A gap from dropping squares of the density: 6 electrons in 5 orbitals of hydrazoic acid with its N1–H bond stretched to 1.15 Å

Hydrazoic acid (HN₃, SMILES N=[N+]=[N-], with its heavy atoms numbered from the left), with its N1–H bond stretched from 1.00 to 1.15 Å. Bond lengths in Å: N1–N2 1.19; N2–N3 1.12. We keep 6 electrons in 5 delocalized RHF/cc-pVDZ orbitals, named by their main parts, and freeze the other 16. Filled in the mean field: 1 = σ(N1–N2), 2 = π(N2–N3) + π(N1–N2), 3 = π(N2–N3) − π(N1–N2). Empty: 4 = π*(N1–N2–N3), 5 = σ*(N1–N2).
H = Σ h_pq E_pq + ½ Σ (pq|rs) (E_pq E_rs − δ_qr E_ps), where E_pq = a†_p↑ a_q↑ + a†_p↓ a_q↓. It is defined by these rounded integrals, in millihartree, with h_pq = h_qp and (pq|rs) = (qp|rs) = (rs|pq). Any others are small, and are set to zero.
h11 = −4118, h22 = −2985, h33 = −2467, h44 = −2431, h55 = −2477, h15 = 79, h23 = 180, h24 = 339, h34 = 182
(11|11) = 890, (11|22) = 544, (11|33) = 463, (11|44) = 532, (11|55) = 802, (22|22) = 519, (22|33) = 420, (22|44) = 514, (22|55) = 517, (33|33) = 453, (33|44) = 441, (33|55) = 480, (44|44) = 535, (44|55) = 524, (55|55) = 808
(12|12) = 54, (13|13) = 27, (14|14) = 29, (15|15) = 178, (23|23) = 117, (24|24) = 122, (25|25) = 24, (34|34) = 129, (35|35) = 22, (45|45) = 35
(11|15) = −33, (11|23) = −104, (11|24) = −113, (11|34) = −85, (22|15) = −65, (22|23) = 20, (22|24) = −84, (22|34) = 13, (33|15) = 44, (33|23) = −23, (33|24) = 31, (33|34) = −26, (44|15) = −56, (44|23) = 25, (44|24) = −58, (44|34) = 21, (55|15) = 24, (55|23) = −116, (55|24) = −80, (55|34) = −116
(12|13) = −31, (12|14) = −25, (12|25) = −14, (12|35) = −15, (12|45) = 40, (13|14) = 2, (13|25) = −5, (13|35) = 20, (13|45) = −23, (14|25) = 25, (14|35) = −9, (14|45) = −18, (15|23) = −58, (15|24) = 88, (15|34) = −63, (23|24) = 9, (23|34) = 115, (24|34) = 15, (25|35) = −13, (25|45) = −11, (35|45) = −15

The aim is a proved window on the lowest singlet level of one symmetry, with a gap that comes from an operator below H whose levels can be written down. The exact low levels and their states were computed first, by diagonalization. No proof relies on them, but they were used to pose the problem, and help to choose the symmetry, where to start, which bounds to try or keep and when to stop. A ket such as |22ud0⟩ is the normalized, spin-adapted configuration with those occupations n1, n2, …, where u and d are single electrons that raise and lower the running spin by ½ (Condon–Shortley phases, creators in orbital order). Numbers are shown rounded, so 0.00 need not be exactly zero, and bounds are rounded outwards. Any number whose inputs aren't all shown comes from unrounded values, and a list of the lowest or largest may stop within a tie.

Setting up
Every term of H conserves the parity of n1 + n5. E₁ ≤ E₂ ≤ … are the levels of H on the 28 singlet configurations of 6 electrons with n1 + n5 even.
Measure energies from ⟨22200|H|22200⟩ = 2h11 + 2h22 + 2h33 + (11|11) + (22|22) + (33|33) + 4(11|22) + 4(11|33) + 4(22|33) − 2(12|12) − 2(13|13) − 2(23|23) = −2·4118 − 2·2985 − 2·2467 + 890 + 519 + 453 + 4·544 + 4·463 + 4·420 − 2·54 − 2·27 − 2·117 = −11966. The mean field of |22200⟩, F_pq = h_pq + Σ_r n_r [(pq|rr) − ½(pr|rq)], has F11 = −1295, F22 = −709, F33 = −392, F44 = 263 and F55 = 897, with the rest at most 2 in size.
The lowest diagonal energies:
  |22200⟩ at 0
  ⟨22ud0|H|22ud0⟩ = F44 − F33 − (33|44) + 2(34|34) = 263 + 392 − 441 + 2·129 = 472
  ⟨2u2d0|H|2u2d0⟩ = F44 − F22 − (22|44) + 2(24|24) = 263 + 709 − 514 + 2·122 = 702
  |22020⟩ at 792, |2ud20⟩ at 1040, |20220⟩ at 1186

A trial state for E₁
Let ψ be the normalized lowest state in a trial space of selected configurations, with the mean μ (an upper bound), the residual r = (H − μ)ψ and the variance σ² = |r|². Select |22200⟩. Then μ = 0.0 and σ² = 105000. Adding a configuration f, with residual r and Δ = H_ff − μ, should lower μ by the second-order gain √(Δ²/4 + r²) − Δ/2 ≈ r²/Δ. Each addition cancels its share of σ², but brings new residuals.
Candidates to add:
  |22020⟩: r = 129, Δ = 792, gain 20, share 16%
  |20220⟩: r = 122, Δ = 1186, gain 12, share 14%
  |u2udd⟩: r = −94, Δ = 2054, gain 4.3, share 8%
  |u2dud⟩: r = 72, Δ = 1820, gain 2.8, share 5%
  |uu2dd⟩: r = 109, Δ = 2307.5, gain 5.1, share 11%
  |ud2ud⟩: r = −113, Δ = 2132.5, gain 6.0, share 12%
  |02202⟩ (σ² → σ*²): r = 178, Δ = 3230, gain 9.8, share 30%
Add all but |u2dud⟩ and |uu2dd⟩, the best five of these for μ. Then μ = −46.7 and σ² = 16900. Choosing by gain gives μ = −46.7, σ² = 17500. If the first level is E and the second is at least β > μ, then ⟨(H − E)(H − β)⟩ ≥ 0 gives Temple's bound E ≥ μ − σ²/(β − μ), whose last term is the loss.

Dropping every square
For any occupations ν, put ρ_pp = n_p − ν_p and, for p < q, ρ_pq = E_pq + E_qp. With a and b running over these pairs, H = c + Σ u_a ρ_a + W, where W = ½ Σ (a|b) ρ_a ρ_b and u_pq = h_pq + Σ_r [ν_r (pq|rr) − ½(pr|rq)]. Any part of W with a positive definite matrix is a sum of squares and can be dropped, as in Onsager's argument.
Take ν from |22200⟩, so that u_pq = F_pq + ½ Σ_r (ν_r − 1)(pr|rq):
  u11 = −1295 + ½(890 + 54 + 27 − 29 − 178) = −913
  u22 = −709 + ½(54 + 519 + 117 − 122 − 24) = −437
  u33 = −392 + ½(27 + 117 + 453 − 129 − 22) = −169
  u44 = 263 + ½(29 + 122 + 129 − 535 − 35) = 118
  u55 = 897 + ½(178 + 24 + 22 − 35 − 808) = 587.5
  u24 = 1 + ½(−25 − 84 + 115 + 58 + 11) = 38.5
  u15 = −18.5, u23 = −18, u34 = −9.5
There W has the mean ½ Σ (pq|pq)⟨ρ_pq²⟩ = 29 + 178 + 122 + 24 + 129 + 22 = 504, so c = −504. The rounded matrix (a|b) is positive definite, by an exact check, once 1 is added to each (pq|pq) with p < q. As ρ_pq² ≤ 4, this shows that W ≥ −½·1·4·10 = −20. That leaves the one-electron operator 2514 + Σ u_pq E_pq. Rotating the orbitals within each symmetry to diagonalize u turns its diagonal into −913.2, −440.8, −168.3, 121.1 and 587.7. The lowest fillings in this sector:
  22200, one singlet: 2514 − 2·913.2 − 2·440.8 − 2·168.3 = −530.6
  22110, one singlet: −530.6 + 168.3 + 121.1 = −241.2
  21210, one singlet: −530.6 + 440.8 + 121.05 = 31.25
So E₁ ≥ −531 and E₂ ≥ −242. With β = −242, which isn't above μ, there's no bound yet.

Keeping squares within bonds
To keep more, split the orbitals into pieces, and keep back from W some squares within single pieces. Borrow ½ε ρ_pq² for each pair across pieces, with ε the least whole number that makes the rest positive definite given Σ ρ_pp = 0. For such a pair u ρ_pq − ½ε ρ_pq² ≥ −(|u| + ε) m, where m can be n_p + n_q, 2 or 4 − n_p − n_q, and we take these for ν_p + ν_q below, at and above 2. What remains is a sum of independent pieces, whose levels add.
The pieces are (1,5), (3,4) and orbital 2. With nothing kept, ε = 1 and level 2 is β = −323, with the second singlet of (3,4). Each round scans a grid of multiples for each square, and a grid of changes to all of them at once. Each row is the best of one scan.
Changing these multiples of squares, with any others as they were (a negative one is borrowed):
  30(ρ15 + 0.2(ρ55 − ρ11))²: ε = 1, β = −264
  5(ρ34 + 0.2(ρ44 − ρ33))²: ε = 1, β = −302
  −100(ρ11 + ρ55)²: ε = 1, β = −323
  −100(ρ33 + ρ44)²: ε = 1, β = −323
  −100ρ22²: ε = 1, β = −323
  5(ρ15 + 0.2(ρ55 − ρ11))², 5(ρ34 + 0.2(ρ44 − ρ33))², −50(ρ11 + ρ55)², −50(ρ33 + ρ44)² and −50ρ22²: ε = 1, β = −292
Keep 30(ρ15 + 0.2(ρ55 − ρ11))². Level 2 then has the second singlet of (3,4). Another round finds nothing worth keeping.
Keeping 30(ρ15 + 0.2(ρ55 − ρ11))², an exact check allows ε = 1. The pairs across pieces take c to −589 and the u_pp to −911, −417, −149, 117 and 586.5. Each piece's levels, for 0, 1, 2, … electrons:
  (1,5): 1827; 942, 2449; singlets 59, 1622, 3076 and triplet 1502; 618, 2125; 1178
  (3,4): 298; 149, 415; singlets −1, 266, 533 and triplet 266; 117, 383; 234
  orbital 2: 834; 417; 0
The lowest sums that can be a singlet:
  nothing excited: −589 + 58.75 − 0.68 + 0 = −530.9
  the second singlet of (3,4): −589 + 58.75 + 266 + 0 = −264.25
  the third singlet of (3,4): −589 + 58.7 + 532.7 + 0 = 2.4
So E₁ ≥ −531 and E₂ ≥ −265. With β = −265, which isn't above μ, there's no bound yet.

Keeping the Coulomb terms
For a diagonal bound, keep back C = ½κ Σ (pp|qq) ρ_pp ρ_qq − ½η Σ ρ_pp² from W, and borrow ½ε ρ_pq² for each p < q, with ε large enough that the rest is positive definite given Σ ρ_pp = 0. Since ρ_pq is at most m = 2 − |n_p + n_q − 2| in size, H is at least the diagonal B = c + Σ u_pp ρ_pp + C − Σ |u_pq| m − ½ε Σ m². Scan 21 pairs of κ and η. With β for level 2 of B, these rows have the best pair and some others:
  κ = 0 and η = 0: ε = 0.5, β = −334
  κ = 0.5 and η = 0: ε = 213, β = −2472
  κ = 0.8 and η = 0: ε = 963, β = −12251
  κ = 1 and η = 5: ε = 6990, β = −96624
  κ = 1 and η = 10: ε = 3361.5, β = −45835
  κ = 1 and η = 20: ε = 1548, β = −20466
  κ = 1 and η = 40: ε = 644.5, β = −7857
With κ = 0 and η = 0, an exact check allows ε = 0.5, and B is lowest in this sector for these occupations:
  22200, one singlet: −504 + 0 + 0 − 133 − 6 = −643
  22110, one singlet: −504 + 287 + 0 − 112.5 − 4.5 = −334
  21210, one singlet: −504 + 555 + 0 − 141.5 − 4.5 = −95
So E₁ ≥ −643 and E₂ ≥ −334. With β = −334, which isn't above μ, there's no bound yet.

Giving the squares back to the lowest configurations
On |22200⟩, |22ud0⟩, |2u2d0⟩, |22020⟩ and |2ud20⟩, B is −643, −334, −95, −28 and 212.5, whereas H_ff is 0, 472, 702, 792 and 1040. On the rest, B ≥ 449. Of six such sets of lowest configurations that were tried, this one best combines a wide gap with a small matrix.
Let i and j run over a model space, and on the span of the other configurations let H be at least a diagonal matrix with entries b_f > e. Completing the square in their amplitudes folds them into the effective Hamiltonian M_ij = H_ij − Σ_f H_if H_fj/(b_f − e) (Löwdin's partitioning). As H − e has no more negative eigenvalues than M − e, and M falls as e rises, level k is at least the lesser of e and M's k-th eigenvalue.
Fold into |22200⟩, |22ud0⟩, |2u2d0⟩, |22020⟩ and |2ud20⟩, with b_f = B_f and e = 315. This e is a round value near the best one, which was found numerically. The largest terms:
  |20220⟩: couplings 122, −13, 38, 117, 21; H_ff = 1186, b_f − e = 135
  |u220d⟩: couplings −2.8, −103, 136, 0, 0; H_ff = 1746, b_f − e = 544
  |u2udd⟩: couplings −94, −78, 53, −109, −108; H_ff = 2054, b_f − e = 849
  |u202d⟩: couplings 0, −117, 0, −232, −101; H_ff = 2477, b_f − e = 1159
  |uud2d⟩: couplings 0, −77, 77, −92, −109; H_ff = 2622, b_f − e = 1395.5
  |u022d⟩: couplings 0, 0, 151, 0, −111; H_ff = 2934, b_f − e = 1637
Then:
  M11 = 0 − 122²/135 − 178²/2043 − 113²/1088 − … = −167
  M22 = 472 − 103²/544 − 178²/2352 − 117²/1159 − … = 391
  M33 = 702 − 136²/544 − 151²/1637 − 178²/2591 − … = 617
  M44 = 792 − 117²/135 − 232²/1159 − 109²/849 − … = 606
  M14 = 129 − 122·117/135 − 94·109/849 − 72·17/849 + … = 8
M's lower triangle:
  |22200⟩: −167.3
  |22ud0⟩: −15, 391
  |2u2d0⟩: −25, 50, 617
  |22020⟩: 8, 36, −182.5, 606
  |2ud20⟩: −63, 172, 14, 21, 978
Its eigenvalues are −172, 319, 451, 795 and 1031. So E₂ ≥ 315. With β = 315, E₁ ≥ −46.7 − 16900/362 = −94.

Improving the trial state for E₁
Candidates to add:
  |2u2d0⟩: r = 0.14·163 − 0.084·38 + 0.035·53 + 0.984·1.4 + … = 21.9, Δ = 749, gain 0.64, share 3%
  |2ud20⟩: r = −0.984·21 − 0.14·82 − 0.035·108 − 0.084·21 + … = −38, Δ = 1087, gain 1.3, share 9%
  |u2dud⟩: r = 0.984·72 − 0.035·222 − 0.14·17 − 0.051·43 + … = 58, Δ = 1867, gain 1.8, share 20%
  |u202d⟩: r = 0.135·232 + 0.051·81 + 0.035·21 = 36.2, Δ = 2524, gain 0.52, share 8%
  |uu2dd⟩: r = 0.984·109 − 0.084·152 − 0.051·214 − 0.052·152 + … = 76, Δ = 2354, gain 2.5, share 34%
  |uud2d⟩: r = 0.14·92 + 0.084·100 + 0.035·155 − 0.051·6.1 = 26, Δ = 2669, gain 0.25, share 4%
  |02022⟩: r = −0.135·178 − 0.052·129 − 0.035·94 = −34, Δ = 3947, gain 0.29, share 7%
  |00222⟩: r = −0.084·178 − 0.052·122 − 0.051·113 = −27, Δ = 4467, gain 0.16, share 4%
Add all but |2u2d0⟩ and |uud2d⟩, the best six of these for the window. Then μ = −53.7 and σ² = 3570. So E₁ ≥ −53.74 − 3570/369 = −63.5. Choosing by gain gives μ = −54.4, σ² = 4050, E₁ ≥ −65.4. From here, aim for a window of at most 2 on E₁.
The largest |r| are 26 on |02220⟩, 24 on |2u2d0⟩ and 22 on |20202⟩. Totals above each cut:
  above 20: five configurations, gain 1.6, share 74%
  above 10: nine configurations, gain 2.0, share 96%
  above 5: 12 configurations, gain 2.1, share 99.92%
This step's goal is to bring the window on E₁ below 1.8. Of the cuts on |r| that were tried (20 and 10), take the highest that meets the goal. Add all above 10, and then any whose new residuals are above it, which takes the trial space from 12 to 22 configurations. Then μ = −55.88 and σ² = 161. So E₁ ≥ −55.879 − 161/371 = −56.32.

Result
So E₁ lies in [−56.32, −55.87], a window of 0.45. Diagonalization gives E₁ = −56.081 and E₂ = 369 (computed).
Temple's loss with each β, for the states with σ² = 16900 and 161:
  no squares kept, β = −242: no bound
  squares within bonds, β = −265: no bound
  Coulomb terms, β = −334: no bound
  folding, β = 315: 47 and 0.43
  the exact E₂, β = 369: 41 and 0.38

A second case: 6 electrons in 4 orbitals of hydrazoic acid with its N2–N1–H angle at 75°

Hydrazoic acid (HN₃, SMILES N=[N+]=[N-], with its heavy atoms numbered from the left), with its N2–N1–H angle set to 75°. Bond lengths in Å: N1–N2 1.19; N1–H 1.00. We keep 6 electrons in 4 delocalized RHF/6-31G orbitals, named by their main parts, and freeze the other 16. Filled in the mean field: 1 = σ(N1–H) + sp(N1), 2 = σ(N1–H) − sp(N1), 3 = π(N1–N2). Empty: 4 = σ*(N1–H).
Now H has these integrals:
h11 = −3617, h22 = −3171, h33 = −3026, h44 = −2440, h12 = 75, h14 = −413, h24 = −178
(11|11) = 724, (11|22) = 542, (11|33) = 526, (11|44) = 620, (22|22) = 612, (22|33) = 509, (22|44) = 495, (33|33) = 546, (33|44) = 461, (44|44) = 645
(12|12) = 84, (13|13) = 62, (14|14) = 123, (23|23) = 39, (24|24) = 82, (34|34) = 17
(11|12) = 16, (11|14) = 98, (11|24) = −15, (22|12) = −58, (22|14) = 57, (22|24) = 68, (33|12) = −30, (33|14) = 87, (33|24) = 47, (44|12) = 64, (44|14) = 4, (44|24) = −51
(12|14) = −44, (12|24) = −49, (13|23) = −28, (13|34) = 22, (14|24) = 60, (23|34) = −2

The aim is a proved window on the lowest singlet level of one symmetry, with a gap that comes from an operator below H whose levels can be written down. Again the exact levels and states were used to pose the problem, and help to choose the symmetry, where to start, which bounds to try or keep and when to stop.

Setting up
Every term of H conserves the parity of n3. E₁ ≤ E₂ ≤ … are the levels of H on the 7 singlet configurations of 6 electrons with n3 even.
Measure energies from ⟨2220|H|2220⟩ = 2h11 + 2h22 + 2h33 + (11|11) + (22|22) + (33|33) + 4(11|22) + 4(11|33) + 4(22|33) − 2(12|12) − 2(13|13) − 2(23|23) = −2·3617 − 2·3171 − 2·3026 + 724 + 612 + 546 + 4·542 + 4·526 + 4·509 − 2·84 − 2·62 − 2·39 = −11808. The mean field of |2220⟩ has F11 = −903, F22 = −580, F33 = −511 and F44 = 490, with the rest at most 1 in size.
The lowest diagonal energies:
  |2220⟩ at 0
  ⟨2u2d|H|2u2d⟩ = F44 − F22 − (22|44) + 2(24|24) = 490 + 580 − 495 + 2·82 = 739
  ⟨u22d|H|u22d⟩ = F44 − F11 − (11|44) + 2(14|14) = 490 + 903 − 620 + 2·123 = 1019
  ⟨2202|H|2202⟩ = 2F44 − 2F33 + (33|33) + (44|44) − 4(33|44) + 2(34|34) = 2·490 + 2·511 + 546 + 645 − 4·461 + 2·17 = 1383 (π² → σ*²)

A trial state for E₁
Select |2220⟩. Then μ = 0.0 and σ² = 29300.
Candidates to add:
  |2022⟩: r = 82, Δ = 1581, gain 4.2, share 23%
  |ud22⟩: r = −85, Δ = 1709, gain 4.2, share 25%
  |0222⟩: r = 123, Δ = 1921, gain 7.8, share 52%
Add them all. Then μ = −17.1 and σ² = 220.

Dropping every square
Take ν from |2220⟩, so that u_pq = F_pq + ½ Σ_r (ν_r − 1)(pr|rq):
  u11 = −903 + ½(724 + 84 + 62 − 123) = −529.5
  u22 = −580 + ½(84 + 612 + 39 − 82) = −253.5
  u33 = −511 + ½(62 + 39 + 546 − 17) = −196
  u44 = 490 + ½(123 + 82 + 17 − 645) = 278.5
  u12 = 1 + ½(16 − 58 − 28 − 60) = −64
  u14 = 0 + ½(98 − 49 + 22 − 4) = 33.5
  u24 = 0 + ½(−44 + 68 − 2 + 51) = 36.5
There W has the mean ½ Σ (pq|pq)⟨ρ_pq²⟩ = 123 + 82 + 17 = 222, so c = −222. The matrix (a|b) is positive definite, by an exact check, so W ≥ 0. That leaves the one-electron operator 1736 + Σ u_pq E_pq. Rotating the orbitals within each symmetry to diagonalize u turns its diagonal into −545.6, −240.9, −196.0 and 282.0. The lowest fillings in this sector:
  2220, one singlet: 1736 − 2·545.62 − 2·240.92 − 2·196.0 = −229.1
  2121, one singlet: −229.1 + 240.92 + 282.04 = 293.9
  1221, one singlet: −229.1 + 545.62 + 282.04 = 598.6
So E₁ ≥ −230 and E₂ ≥ 293. With β = 293, E₁ ≥ −17.1398 − 220/310 = −17.85.

Keeping the Coulomb terms
Scan 21 pairs of κ and η. With β for level 2 of B, these rows have the best pair and some others:
  κ = 0 and η = 0: ε = 0, β = 139.5
  κ = 0.5 and η = 0: ε = 93, β = −166
  κ = 0.8 and η = 0: ε = 504, β = −1956
  κ = 1 and η = 5: ε = 3681, β = −20931
  κ = 1 and η = 10: ε = 1754, β = −9389
  κ = 1 and η = 20: ε = 792, β = −3657
  κ = 1 and η = 40: ε = 315.5, β = −1029
With κ = 0 and η = 0, an exact check allows ε = 0, and B is lowest in this sector for these occupations:
  2220, one singlet: −222 + 0 + 0 − 140 + 0 = −362
  2121, one singlet: −222 + 532 + 0 − 170.5 + 0 = 139.5
  1221, one singlet: −222 + 808 + 0 − 167.5 + 0 = 418.5
So E₁ ≥ −362 and E₂ ≥ 139. With β = 139, E₁ ≥ −17.1398 − 220/156.1 = −18.55.
Keeping squares within bonds was also tried, but no square gains enough to keep. Treating the lowest few configurations exactly was also tried, and gives β = 662 in the best try (computed), but the simpler bounds above are kept.

Improving the trial state for E₁
Candidates to add:
  |2202⟩: r = 0.995·17 − 0.063·62 + 0.057·40 − 0.054·39 = 13.2, Δ = 1400, gain 0.12, share 79%
  |2u2d⟩: r = 0.054·168 − 0.063·62 + 0.057·4 = 5.4, Δ = 756, gain 0.039, share 13%
  |u22d⟩: r = 0.063·133 − 0.054·69 − 0.057·8 = 4.2, Δ = 1036, gain 0.017, share 8%
Add |2202⟩ and |2u2d⟩, the best two of these for the window. Then μ = −17.303 and σ² = 15.5. So E₁ ≥ −17.3032 − 15.5/310 = −17.354.

Result
So E₁ lies in [−17.354, −17.303], a window of 0.051. Diagonalization gives E₁ = −17.3184 and E₂ = 682 (computed).
Temple's loss with each β, for the states with σ² = 220 and 15.5:
  no squares kept, β = 293: 0.71 and 0.050
  Coulomb terms, β = 139: 1.4 and 0.099
  the exact E₂, β = 682: 0.31 and 0.022